Weighted clusters for the spin-1/2 ring-exchange model on the triangular lattice, K = 0.2

Spins 1/2 sit on the infinite triangular lattice. Its 2D cell has one site (A), and A(1,0) is A shifted by (1,0) cells. Each cell's three bonds are equivalent, with J = 1: A–A(1,0), A–A(0,1), A–A(1,−1).
H = Σ J Sᵢ·Sⱼ + K Σ R counts each bond once, with K = 0.2 and ħ = 1. Each cell has a term R on the rings A–A(0,1)–A(1,0)–A(1,−1), A–A(0,1)–A(1,1)–A(1,0) and A–A(1,−1)–A(2,−1)–A(1,0). It is the cyclic permutation of the four spins plus its inverse. Bound the ground-state energy per site, e.

Bounds are rounded outwards (lower ones down, upper ones up), and a tiny safety margin can shift even round values. Unless stated otherwise, gaps and percentages come from the printed numbers.

Let c be the mean of ⟨S·S⟩ over the bonds and r that of ⟨R⟩ over the rings. Then e = 3c + 0.6 r. One bond has S·S = −3/4, 1/4 at total spin 0, 1, with levels −0.75, 0.25. R lies between −2 and 2. Term by term, e ≥ −3 × 0.75 − 3 × 0.4 = −3.4500.

Any state bounds e from above. These repeat a unit along the given cell vectors, perhaps with commuting or disjoint gates on top, so that interval arithmetic can evaluate them on the infinite lattice.
optimized unit | repeated by | e ≤
four unentangled spins | (2,0) (0,2) | −0.3833
one 16-site cluster | (4,−4) (1,3) | −0.6283
one 16-site cluster joined by three 4-site gates | (4,−4) (1,3) | −0.6549

For Anderson's cluster bound, spread one cell's total couplings, 3 for c and 0.6 for r, over the matching terms in a cluster, to make an operator W. Averaged over its symmetry copies, ⟨W⟩ = e in the ground state, so e ≥ λ for its lowest eigenvalue λ. The weights can be tuned, and other terms added with weights that cancel over equivalent places, since neither changes that average. These are six of 42 clusters tried with tuned weights, each the best trade-off of bound and simplicity in its size range, except V, picked as a weaker contrast:
I, a bond with two of its eight neighbours: A, A(1,0), A(0,1), A(1,−1)
II, a triangle with five of its nine neighbours: A, A(1,0), A(0,1), A(−1,1), A(1,1), A(1,−1), A(2,0), A(2,−1)
III, a bond with its eight neighbours: A, A(1,0), A(0,1), A(1,−1), A(−1,0), A(2,0), A(0,−1), A(1,1), A(−1,1), A(2,−1)
IV, a triangle with its nine neighbours and one further site: A, A(1,0), A(0,1), A(−1,1), A(1,1), A(1,−1), A(2,0), A(2,−1), A(0,−1), A(0,2), A(3,−1), A(−1,0), A(−1,2)
V, A with its six neighbours and six further sites: A, A(1,0), A(−1,0), A(0,1), A(0,−1), A(1,−1), A(−1,1), A(2,0), A(−2,0), A(0,2), A(0,−2), A(2,−2), A(−2,2)
VI, a bond with its eight neighbours and six further sites: A, A(1,0), A(0,1), A(1,−1), A(−1,0), A(2,0), A(0,−1), A(1,1), A(−1,1), A(2,−1), A(0,2), A(1,−2), A(−1,2), A(2,−2), A(−1,3), A(2,−3)

The table has certified lower bounds on e, with the number of free weights in brackets. The gap is from a row's best bound to the best trial state's energy, relative to 0.8049, that state's depth below the infinite-temperature energy 0.15.
cluster | sites | bonds | equal weights | tuned weights | added pair terms | added four-site terms | gap | seconds
I | 4 | 5 | −1.6501 | −1.6501 (1) | none free | none free | 124% | <0.1
II | 8 | 14 | −1.1701 | −1.0991 (10) | −1.0730 (15) | −1.0054 (78) | 44% | 0.4
III | 10 | 19 | −1.0749 | −0.9941 (8) | −0.9682 (14) | −0.9160 (103) | 32% | 2
IV | 13 | 26 | −1.0320 | −0.9244 (21) | −0.9052 (44) | not run | 31% | 6
V | 13 | 18 | −1.2858 | −1.1392 (2) | −1.0721 (5) | −0.9140 (27) | 32% | 8
VI | 16 | 33 | −1.0151 | −0.8934 (15) | −0.8803 (35) | not run | 28% | 46
On VI, tuned weights close 34% of the gap from −1.0151 and added pair terms 3.6%.

Number the sites of VI from 1 to 16. Each row's terms share its weight evenly.
for | terms | equal weight | mean in a ground state of that W | tuned weight
c | 1–2 | 1/11 | −0.184 | 0.254
c | 1–3, 1–4, 2–3, 2–4 | 4/11 | −0.105 | 0.842
c | 1–5, 2–6 | 2/11 | −0.123 | 0.239
c | 1–7, 1–9, 2–8, 2–10 | 4/11 | −0.054 | 0.548
c | 3–8, 3–9, 4–7, 4–10 | 4/11 | −0.150 | 0.488
c | 3–11, 3–13, 4–12, 4–14 | 4/11 | −0.074 | 0.358
c | 5–7, 5–9, 6–8, 6–10 | 4/11 | −0.249 | 0.11
c | 7–12, 8–11, 9–13, 10–14 | 4/11 | −0.289 | 0.099
c | 11–13, 12–14 | 2/11 | 0.050 | 0.048
c | 11–15, 12–16, 13–15, 14–16 | 4/11 | −0.366 | 0.014
r | 1–3–2–4 | 1/35 | −0.587 | 0.046
r | 1–3–8–2, 1–4–10–2, 7–1–2–4, 9–1–2–3 | 4/35 | −0.760 | 0.164
r | 3–2–6–8, 4–2–6–10, 5–7–4–1, 5–9–3–1 | 4/35 | −0.841 | 0.14
r | 3–11–8–2, 4–2–10–14, 7–1–4–12, 9–13–3–1 | 4/35 | −0.859 | 0.12
r | 2–8–6–10, 5–9–1–7 | 2/35 | −0.970 | 0.047
r | 7–12–14–4, 9–13–11–3, 12–4–10–14, 13–3–8–11 | 4/35 | −0.972 | 0.065
r | 12–4–14–16, 13–15–11–3 | 2/35 | −0.932 | 0.018
Equal weights let c be −0.366 on 11–15 but 0.050 on the equivalent 11–13. Tuning gives these two terms the weights 0.0035 and 0.024, and both means become −0.130 in a mixture of the tuned W's lowest states. For total Sᶻ = 0, 1, 2, 3, 4, W's lowest levels are −0.8935, −0.8901, −0.8807, −0.8662, −0.8354, and no other sector goes below the least of them. With these rounded weights, interval Cholesky factorization proves W ≥ −0.8936, so e ≥ −0.8936. The table's −0.8934 comes from a separate certificate, with the weights tuned to seven decimals.

That optimum still tells apart operators that the lattice makes equivalent. Added terms equalize the sets (a), (b) and (c) in turn, each the best of up to four tried, using 16 of the 20 further free weights.
set | added terms | mean just before its turn | weight
(a) | S·S on 1–6, 2–5 | 0.017 | 0.052
(a) | S·S on 1–11, 1–14, 2–12, 2–13 | −0.017 | 0.075
(a) | S·S on 3–7, 3–10, 4–8, 4–9 | −0.029 | −0.008
(a) | S·S on 5–12, 5–13, 6–11, 6–14 | −0.094 | −0.031
(a) | S·S on 7–10, 8–9 | −0.043 | −0.048
(a) | S·S on 7–16, 8–15, 9–15, 10–16 | −0.125 | −0.04
(b) | S·S on 1–8, 1–10, 2–7, 2–9 | −0.011 | 0.015
(b) | S·S on 1–12, 1–13, 2–11, 2–14 | 0.009 | 0.059
(b) | S·S on 3–4 | −0.002 | 0.01
(b) | S·S on 3–5, 3–6, 4–5, 4–6 | −0.018 | −0.004
(b) | S·S on 3–15, 4–16 | 0.011 | 0
(b) | S·S on 7–9, 8–10 | −0.005 | 0.008
(b) | S·S on 7–14, 8–13, 9–11, 10–12 | −0.061 | −0.088
(c) | S·S on 1–15, 1–16, 2–15, 2–16 | 0.033 | −0.005
(c) | S·S on 3–12, 3–14, 4–11, 4–13 | 0.027 | −0.049
(c) | S·S on 5–8, 5–10, 6–7, 6–9 | 0.038 | 0.002
(c) | S·S on 5–11, 5–14, 6–12, 6–13 | 0.049 | 0.007
(c) | S·S on 7–8, 9–10 | 0.040 | 0.009
(c) | S·S on 7–13, 8–14, 9–12, 10–11 | 0.059 | 0.036
The 17 earlier weights are now 0.269, 0.856, 0.281, 0.601, 0.387, 0.343, 0.117, 0.085, 0.056, 0.005, 0.044, 0.171, 0.129, 0.124, 0.038, 0.069, 0.025. With this rounding, W ≥ −0.8813, so e ≥ −0.8813, a gain of 0.0123. With unrounded weights, the three steps bring 67.4%, 26.5% and 6.1% of the gain. The table's −0.8803 comes from a separate certificate, with all 35 free weights tuned to seven decimals.

The best lower bound is the table's entry for VI with added pair terms, whose certificate isn't printed. So −0.8803 ≤ e ≤ −0.6549, which is 0.2716 to 0.4970 below the unentangled state's −0.3833. Diagonalizing 16 sites with periods (4,−4) (2,2) gives an uncertified −0.7607.
uncertified mean | optimum of cluster VI | best trial state | difference × coefficient in e
c | −0.1293 | −0.1218 | 0.0225
r | −0.8207 | −0.4825 | 0.2029
The last column adds up to 0.2254, which is cluster VI's gap.

Retuning cluster IV, without added terms, at other values of K gives these bounds, beside its uncertified means:
K | e ≥ | c | r
−0.4 | −1.6501 | 0.25 | 2.00
−0.2 | −0.8360 | −0.20 | 0.39
0.4 | −1.4703 | −0.12 | −0.93
0.6 | −2.0286 | −0.12 | −0.93
1 | −3.1531 | −0.11 | −0.94
Used as a trial state at another K, the original ground state has energy e + (3r)(K − 0.2), which can't be below that row's bound. Since e ≤ −0.6549, K = 1 gives r ≥ (−3.1531 + 0.6549)/2.4 ≥ −1.041 and K = −0.2 gives r ≤ (−0.8360 + 0.6549)/(−1.2) ≤ 0.151.